⁴⁵Ti in the f7/2–p3/2 shell model with a surface delta force

⁴⁵Ti is modelled as two protons and three neutrons outside an inert ⁴⁰Ca core, in the finite basis of the orbits 0f7/2 and 1p3/2 at ε = 0 and 2.1 MeV. They interact only through the surface delta force −4πA δ(Ω₁₂), with all radial integrals set to 1 and A = 0.4 MeV. Bound the ground-state energy E, the lowest of 1,362 levels.

Bounds are rounded outwards (lower ones down, upper ones up). Gaps come from the printed numbers.

Diagonal elements of the interaction V, in MeV:
f7/2–f7/2, J = 0…7: −1.60, −0.84, −0.38, −0.39, −0.19, −0.38, −0.09, −0.65
f7/2–p3/2, J = 2…5: −0.55, −0.61, −0.05, −1.07 (T = 0) and −0.82, 0, −0.25, 0 (T = 1)
p3/2–p3/2, J = 0…3: −0.80, −0.48, −0.16, −0.48
Between J = 0 pairs in f7/2, p3/2, V ≈ [−1.60, −1.13; −1.13, −0.80].

Average over all determinants of protons (f7/2)², neutrons (f7/2)³. Pair counts times means of the unrounded V, isospin 0 then 1, are 3.375·(−0.533) + 6.625·(−0.229) for f7/2–f7/2. With Σε = 0, this centroid gives E ≤ −3.31.

H is the sum over 10 pairs of V + (ε₁ + ε₂)/4, whose lowest eigenvalues, with their (J, T), are at least −2.137 (0, 1), −1.091 (5, 0), −1.076 (1, 0) and −1.021 (3, 0). So E ≥ 10·(−2.137) ≥ −21.37. By Sasaki's bound one pair state holds at most (5 − 1)/2 = 2 pairs, so filling the multiplets gives E ≥ 6·(−2.137) + 4·(−1.091) ≥ −17.19.

Minimizing ⟨H⟩ over two-body density matrices that obey necessary conditions gives a lower bound. Coupled to good angular momentum, the matrix has 30 entries, with ⟨T²⟩ ≥ 3/4. D, Q and G require ⟨O†O⟩ ≥ 0 for O = aa, a†a† and a†a, and T1 and T2 require ⟨O†O + OO†⟩ ≥ 0 for a†a†a† and a†a†a, in blocks labelled by the rank and isospin of O. Where a row's optimum clearly violates a block not yet imposed, one is named.
conditions | blocks, largest size | E ≥ | gap | violated eigenvalue | time
D | 12, 3 | −21.37 | 325% | G(1, 0): −0.77 | 20 ms
DQ | 24, 3 | −21.37 | 325% | G(1, 0): −0.77 | 30 ms
DG | 28, 4 | −10.27 | 64% | T2(5/2, 1/2): −0.066 | 40 ms
DQG | 40, 4 | −10.27 | 64% | T2(5/2, 1/2): −0.066 | 50 ms
+T1 | 58, 12 | −10.27 | 64% | T2(5/2, 1/2): −0.066 | 0.1 s
+T2 | 79, 34 | −9.30 | 41% | – | 0.3 s
From above, Hartree–Fock (0.1 s) gives −6.39 and diagonalization (1,362 states, 50 ms) gives −7.56. So −9.30 ≤ E ≤ −7.56 MeV, with the lower bound from the +T2 row, whose own certificate isn't printed. Gaps to that upper bound are shares of 4.25 MeV, the trial state's gain below the centroid.

In the trial state, the DQG certificate's squares make up its gap of 2.71 MeV (G 59%, D 41%). Of its 16 G blocks, these matter most. Listed, from unrounded values, are the lowest eigenvalue at the DQ optimum, the MeV lost if the block is dropped, its squares' value in the trial state, and the main transitions in its leading square.
block | eigenvalue | loss | value | transitions
(1, 0) | −0.77 | 1.4 | 0.32 | 100% f7/2→f7/2
(3, 0) | −0.77 | 0.62 | 0.42 | 75% f7/2→f7/2, 22% p3/2→p3/2
(5, 0) | −0.77 | 0.57 | 0.63 | 64% p3/2→f7/2, 24% f7/2→p3/2, 12% f7/2→f7/2
(7, 0) | −0.77 | 0.042 | 0.23 | 100% f7/2→f7/2

The orbits' occupations (uncertified), and the number of pairs in the fullest J = 0 isotriplet, with I the total spin:
optimum | f7/2 | p3/2 | pairs | ⟨I²⟩
DQ | 4.08 | 0.92 | 10.00 | −203.2
DQG | 4.11 | 0.89 | 2.27 | 1.4
+T1 | 4.11 | 0.89 | 2.27 | 1.4
+T2 | 4.28 | 0.72 | 1.91 | 1.0
Hartree–Fock | 4.28 | 0.72 | 0.56 | 29.1
diagonalization | 4.46 | 0.54 | 1.49 | 15.8

Neighbouring nuclei, with the same H, have these two lower bounds and upper bound:
nucleus | DQG | +T2, proton number fixed exactly | E ≤
⁴³Ti | −4.23 | −3.62 | −3.25
⁴⁴Ti | −7.54 | −7.06 | −6.76
⁴⁵Ti | −10.27 | −9.04 | −7.56
⁴⁶Ti | −12.94 | −10.81 | −10.38
⁴⁷Ti | −15.36 | −12.45 | −10.97
For ⁴⁵Ti itself, fixing the proton number sharpens the result to E ≥ −9.04 MeV. Removing a neutron from ⁴⁵Ti changes E by 0.50 to 2.28 MeV. E(⁴⁴Ti) + E(⁴⁶Ti) − 2E(⁴⁵Ti) is between −2.75 and 0.94, which leaves its sign open.